Consistent marginals for the spin-(1, ½) compass–Heisenberg sawtooth chain

Each cell n ∈ ℤ has spins aₙ and bₙ of lengths 1 and ½ (ħ = 1), and

H = Σₙ [aₙ·bₙ + bₙ·aₙ₊₁ − 0.5 (aˣₙbˣₙ + bˣₙaˣₙ₊₁ + aᶻₙaᶻₙ₊₁) + aₙ·aₙ₊₁].

Bound the ground-state energy per cell, e, by requiring a cluster's density matrix to look translation invariant.

Gaps and percentages come from the printed, rounded numbers, unless stated otherwise.

On the consecutive sites a₁, b₁, a₂, b₂, a₃ (written a₁…a₃), sharing each term equally among its copies gives

K = (1/2) (a₁·b₁ + a₂·b₂ + b₁·a₂ + b₂·a₃ + a₁·a₂ + a₂·a₃) − (1/4) (aˣ₁bˣ₁ + aˣ₂bˣ₂ + bˣ₁aˣ₂ + bˣ₂aˣ₃ + aᶻ₁aᶻ₂ + aᶻ₂aᶻ₃),

whose translates add up to H. The sectors of K begin at −1.7094 for even parity of the number of steps down from all spins up and −1.505 for odd. So e ≥ −1.710 (bounds are verified and rounded outwards). Averaged over translations, the true state has the same reduced density matrix (marginal) on a₁b₁a₂ and a₂b₂a₃, and minimizing ⟨K⟩ under that condition raises the bound to −1.560. To see what matters, each row below requires one more operator to have the same mean on all its copies in the cluster. Each was picked for its gain and simplicity, from up to 13 tried at that step.

operator | copies' means in the previous optimal density matrix | e ≥ | part of the full gain so far | lost if only this row is dropped (from unrounded values)
aₙ·bₙ | −0.99, 0.34 | −1.605 | 70% | 4%
(aᶻₙ)²bᶻₙaᶻₙ₊₁ | 0.004, −0.16 | −1.586 | 83% | 1%
(aᶻₙ)² | 0.51, 0.58, 0.48 | −1.579 | 87% | 9%
aᶻₙbᶻₙ | −0.185, −0.140 | −1.575 | 90% | 3%
bᶻₙaᶻₙ₊₁ | −0.141, −0.166 | −1.571 | 93% | 4%
aₙ·aₙ₊₁ | −1.15, −1.06 | −1.569 | 94% | 1%
aˣₙbˣₙ(aˣₙ₊₁)² | 0.013, −0.014 | −1.568 | 95% | 0.5%

The multipliers of these conditions add terms that cancel between translates. Rounded, they give the certificate

K′ = 0.4 a₁·b₁ + 0.6 a₂·b₂ + 0.5 b₁·a₂ + 0.5 b₂·a₃ − 0.25 aˣ₁bˣ₁ − 0.25 aˣ₂bˣ₂ − 0.25 bˣ₁aˣ₂ − 0.25 bˣ₂aˣ₃ + 0.45 a₁·a₂ + 0.55 a₂·a₃ − 0.25 aᶻ₁aᶻ₂ − 0.25 aᶻ₂aᶻ₃ − 0.25 (aᶻ₁)²bᶻ₁aᶻ₂ + 0.25 (aᶻ₂)²bᶻ₂aᶻ₃ − 0.25 (aᶻ₁)² + 0.45 (aᶻ₂)² − 0.2 (aᶻ₃)² − 0.25 aᶻ₁bᶻ₁ + 0.25 aᶻ₂bᶻ₂ + 0.3 bᶻ₁aᶻ₂ − 0.3 bᶻ₂aᶻ₃ + 0.05 aˣ₁bˣ₁(aˣ₂)² − 0.05 aˣ₂bˣ₂(aˣ₃)².

The sectors of K′ begin at −1.569 for even parity and −1.576 for odd. So e ≥ −1.576. The last row's −1.568 uses the multipliers before rounding, and the full −1.560 uses all the conditions, in separate certificates.

Matrix-product states of bond dimension χ give e ≤ −1.407 (χ = 2), −1.449 (χ = 4), −1.459 (χ = 8) and −1.461 (χ = 16 to 32). The best product state found has −1.167, so the correlation energy is about 0.294. The table's three lower bounds impose no condition, equal means for the terms of H, and equal marginals. The gap from the third to −1.461 is given relative to the correlation energy.

best cluster tried of each length | states | no condition | terms of H | marginals | gap | time
a₁b₁a₂ | 18 | −1.733 | −1.733 | −1.733 | 93% | 0.4 s
a₁…b₂ | 36 | −2.100 | −1.733 | −1.733 | 93% | 0.03 s
a₁…a₃ | 108 | −1.710 | −1.594 | −1.560 | 34% | 0.09 s
a₁…b₃ | 216 | −1.822 | −1.590 | −1.541 | 27% | 0.4 s
b₁…b₄ | 432 | −1.866 | −1.587 | −1.532 | 24% | 2 s

Hence −1.532 ≤ e ≤ −1.461. The lower bound comes from the marginals on b₁…b₄, by a separate certificate that is not printed. On b₁…b₄, operators outside H close 44% of the gap left at −1.587.

uncertified mean (a selection) | optimum on 5 spins | on 7 | trial state
aₙ·bₙ | −0.273 | −0.268 | −0.295
bₙ·aₙ₊₁ | −0.273 | −0.268 | −0.295
aˣₙbˣₙ | −0.057 | −0.055 | −0.060
bˣₙaˣₙ₊₁ | −0.057 | −0.055 | −0.060
aₙ·aₙ₊₁ | −1.129 | −1.116 | −0.994
aᶻₙaᶻₙ₊₁ | −0.119 | −0.131 | −0.122
(aᶻₙ)²bᶻₙaᶻₙ₊₁ | −0.043 | −0.042 | −0.044
(aᶻₙ)² | 0.538 | 0.545 | 0.562

The optimum has entropy 0.92 bits on a₁…a₃ but 2.49 on a₁b₁a₂, a drop that no translation-invariant state can have. On b₁…b₄ the drop is 0.95 bits.

With coefficient g on O = aᶻₙaᶻₙ₊₁, equal marginals within a₁…b₃ and freshly optimized trial states with χ ≤ 16 give:

g | e ≥ | e ≤ | product state | gap | ⟨O⟩ at the optimum | in the trial state
−0.25 | −1.585 | −1.501 | −1.143 | 23% | −0.255 | −0.199
−0.5 | −1.541 | −1.461 | −1.167 | 27% | −0.121 | −0.121
−0.75 | −1.513 | −1.441 | −1.200 | 30% | −0.106 | −0.036
−1 | −1.499 | −1.446 | −1.250 | 27% | 0.028 | 0.085
−1.5 | −1.6524 | −1.6465 | −1.5000 | 4.0% | 0.914 | 0.919